Borromean windows of ABCD and its parts, in soft-core wells

Particles move in the three-dimensional continuum at zero total momentum, with H = Σkᵢpᵢ² + gΣxᵢⱼ v(rᵢⱼ), p = −i∇ and v(r) = 1.5 exp(−(r/0.7)²) − exp(−r²). Here k = ħ²/2m is 1 for A, 1/5 for B, 1/4 for C and 1/2 for D, and x is 1 for AB, 1 for AC, 1.2 for AD, 0.3 for BC, 0.58 for BD and 0.62 for CD. For ABC, ABD, ACD, BCD and ABCD, numbered as written, bound the critical g above which H has negative spectrum. Which can be bound while none of their parts is?

Bounds are rounded outwards (lower ones down, upper ones up), which can only narrow a proved window. The table's ratios come from the printed bounds, and are also rounded outwards.

Counting nodes at zero energy shows that p² + gv first binds at g₀ ∈ [7.2314, 7.2315]. So a pair binds at g₀(kᵢ + kⱼ)/x, which is in [8.677, 8.678] for AB, [9.039, 9.040] for AC, [9.039, 9.040] for AD, [10.847, 10.848] for BC, [8.727, 8.728] for BD and [8.747, 8.748] for CD.
If the kinetic energy T is at least Σaᵢⱼpᵢⱼ², with each pᵢⱼ conjugate to rᵢⱼ, then H ≥ 0 for g ≤ g₀ min(a/x). The naive shares (kᵢ + kⱼ)/(number of bodies − 1) drop each pair's overall motion, and Hall and Post's (kᵢ + kⱼ)(mᵢ + mⱼ)/Σm do not. Better still, take a simplex with squared edges Dᵢⱼ, put (Dⱼₗ − Dᵢₗ)/2Dᵢⱼ of each spectator's pₗ into pᵢⱼ, match T whenever pᵢ = −pⱼ and the rest vanish, and tune D until a is nearly proportional to x. Shares and their equations are exact rationals, used unrounded, and decimals of a/x are rounded down. In the other direction, a trial state has negative energy above g = ⟨T⟩/⟨−Σxv⟩.

ABC. For AB, AC and BC, the naive a/x = (3/5, 5/8, 3/4) gives 4.338, and Hall and Post's (18/25, 5/8, 27/20) gives 4.519. Edges D₁₂ = 58, D₁₃ = 61 and D₂₃ = 42 give p₁₂ = (p₁ − p₂)/2 − (19/116)p₃, p₁₃ = (p₁ − p₃)/2 − (8/61)p₂ and p₂₃ = (p₂ − p₃)/2 + (1/28)p₁. Matching needs
a₁₂ + 0.3983 a₁₃ + 0.2156 a₂₃ ≈ 1.2
0.4406 a₁₂ + a₁₃ + 0.2870 a₂₃ ≈ 1.25
0.1130 a₁₂ + 0.1361 a₁₃ + a₂₃ ≈ 0.45
so T ≈ 0.8213 p₁₂² + 0.8175 p₁₃² + 0.2459 p₂₃². Now a/x ≥ (0.8213, 0.8175, 0.8197), and nothing binds up to 5.911.

ABD. For AB, AD and BD, the naive a/x = (3/5, 5/8, 0.6034) gives 4.338, and Hall and Post's (9/10, 15/32, 1.056) gives only 3.389. Edges D₁₂ = 24, D₁₃ = 28 and D₂₃ = 19 give p₁₂ = (p₁ − p₂)/2 − (3/16)p₃, p₁₃ = (p₁ − p₃)/2 − (5/56)p₂ and p₂₃ = (p₂ − p₃)/2 + (2/19)p₁. Matching needs
a₁₂ + 0.3473 a₁₃ + 0.1558 a₂₃ ≈ 1.2
0.4727 a₁₂ + a₁₃ + 0.3663 a₂₃ ≈ 1.5
0.0977 a₁₂ + 0.1687 a₁₃ + a₂₃ ≈ 0.7
so T ≈ 0.7967 p₁₂² + 0.9545 p₁₃² + 0.4612 p₂₃². Now a/x ≥ (0.7966, 0.7954, 0.7951), and nothing binds up to 5.749.

ACD. For AC, AD and CD, the naive a/x = (5/8, 5/8, 0.6048) gives 4.373, and Hall and Post's (25/28, 15/28, 1.036) gives only 3.873. Edges D₁₂ = 51, D₁₃ = 57 and D₂₃ = 40 give p₁₂ = (p₁ − p₂)/2 − (1/6)p₃, p₁₃ = (p₁ − p₃)/2 − (11/114)p₂ and p₂₃ = (p₂ − p₃)/2 + (3/40)p₁. Matching needs
a₁₂ + 0.3558 a₁₃ + 0.1806 a₂₃ ≈ 1.25
(4/9) a₁₂ + a₁₃ + 0.3306 a₂₃ ≈ 1.5
(1/9) a₁₂ + 0.1628 a₁₃ + a₂₃ ≈ 0.75
so T ≈ 0.8133 p₁₂² + 0.9728 p₁₃² + 0.5012 p₂₃². Now a/x ≥ (0.8133, 0.8106, 0.8084), and nothing binds up to 5.845.

BCD. For BC, BD and CD, the naive a/x = (3/4, 0.6034, 0.6048) gives 4.363, and Hall and Post's (27/22, 0.7680, 0.6598) gives 4.771. Edges D₁₂ = 19, D₁₃ = 21 and D₂₃ = 22 give p₁₂ = (p₁ − p₂)/2 + (1/38)p₃, p₁₃ = (p₁ − p₃)/2 + (1/14)p₂ and p₂₃ = (p₂ − p₃)/2 + (1/22)p₁. Matching needs
a₁₂ + (9/49) a₁₃ + 0.2066 a₂₃ ≈ 0.45
0.2244 a₁₂ + a₁₃ + 0.2975 a₂₃ ≈ 0.7
0.2770 a₁₂ + (16/49) a₁₃ + a₂₃ ≈ 0.75
so T ≈ 0.2527 p₁₂² + 0.4884 p₁₃² + 0.5205 p₂₃². Now a/x ≥ (0.8424, 0.8421, 0.8395), and nothing binds up to 6.070.

ABCD. For AB, AC, AD, BC, BD and CD, the naive a/x = (2/5, 5/12, 5/12, 1/2, 0.4022, 0.4032) gives 2.892, and Hall and Post's (3/5, 25/48, 5/16, 9/8, 0.7040, 0.6048) gives only 2.259. Edges D₁₂ = 134, D₁₃ = 140, D₁₄ = 155, D₂₃ = 93, D₂₄ = 108 and D₃₄ = 113 give p₁₂ = (p₁ − p₂)/2 − (47/268)(p₃ + p₄), p₁₃ = (p₁ − p₃)/2 − (41/280)p₂ − (3/20)p₄, p₁₄ = (p₁ − p₄)/2 − (13/155)p₂ − (27/310)p₃, p₂₃ = (p₂ − p₃)/2 + (1/31)p₁ + (5/186)p₄, p₂₄ = (p₂ − p₄)/2 + (7/72)p₁ + (5/54)p₃ and p₃₄ = (p₃ − p₄)/2 + (15/226)(p₁ + p₂). Matching needs
a₁₂ + 0.4179 a₁₃ + 0.3409 a₁₄ + 0.2188 a₂₃ + 0.1622 a₂₄ ≈ 1.2
0.4561 a₁₂ + a₁₃ + 0.3447 a₁₄ + 0.2833 a₂₃ + (2.1×10⁻⁵) a₂₄ + 0.1880 a₃₄ ≈ 1.25
0.4561 a₁₂ + 0.4225 a₁₃ + a₁₄ + (2.9×10⁻⁵) a₂₃ + 0.3567 a₂₄ + 0.3208 a₃₄ ≈ 1.5
0.1054 a₁₂ + 0.1250 a₁₃ + (1.0×10⁻⁵) a₁₄ + a₂₃ + 0.1660 a₂₄ + 0.1880 a₃₄ ≈ 0.45
0.1054 a₁₂ + (1.3×10⁻⁵) a₁₃ + 0.1732 a₁₄ + 0.2238 a₂₃ + a₂₄ + 0.3208 a₃₄ ≈ 0.7
0.1225 a₁₃ + 0.1705 a₁₄ + 0.2776 a₂₃ + 0.3512 a₂₄ + a₃₄ ≈ 0.75
so T ≈ 0.6059 p₁₂² + 0.6013 p₁₃² + 0.7234 p₁₄² + 0.1817 p₂₃² + 0.3482 p₂₄² + 0.3803 p₃₄². Now a/x ≥ (0.6058, 0.6013, 0.6028, 0.6055, 0.6003, 0.6133), and nothing binds up to 4.341.

Sums of correlated Gaussians (their number and time in brackets) give upper bounds. The last column is the critical g relative to the g at which one of the cluster's pairs first binds, so it is at most 1.
cluster | critical g ≥ | ≤, small basis | ≤, large basis | ratio
ABC | 5.911 | 7.244 (8, 0.08 s) | 7.095 (32, 0.4 s) | [0.681, 0.818]
ABD | 5.749 | 7.088 (8, 0.07 s) | 6.895 (32, 0.4 s) | [0.662, 0.795]
ACD | 5.845 | 7.219 (8, 0.09 s) | 7.025 (32, 0.7 s) | [0.668, 0.804]
BCD | 6.070 | 7.469 (8, 0.1 s) | 7.267 (32, 0.6 s) | [0.695, 0.833]
ABCD | 4.341 | 5.720 (10, 0.1 s) | 5.561 (48, 1.4 s) | [0.500, 0.641]
ABC is bound with no bound part for 7.095 < g ≤ 8.677. ABD is bound with no bound part for 6.895 < g ≤ 8.677. ACD is bound with no bound part for 7.025 < g ≤ 8.747. BCD is bound with no bound part for 7.267 < g ≤ 8.727. ABCD is bound with no bound part for 5.561 < g ≤ 5.749.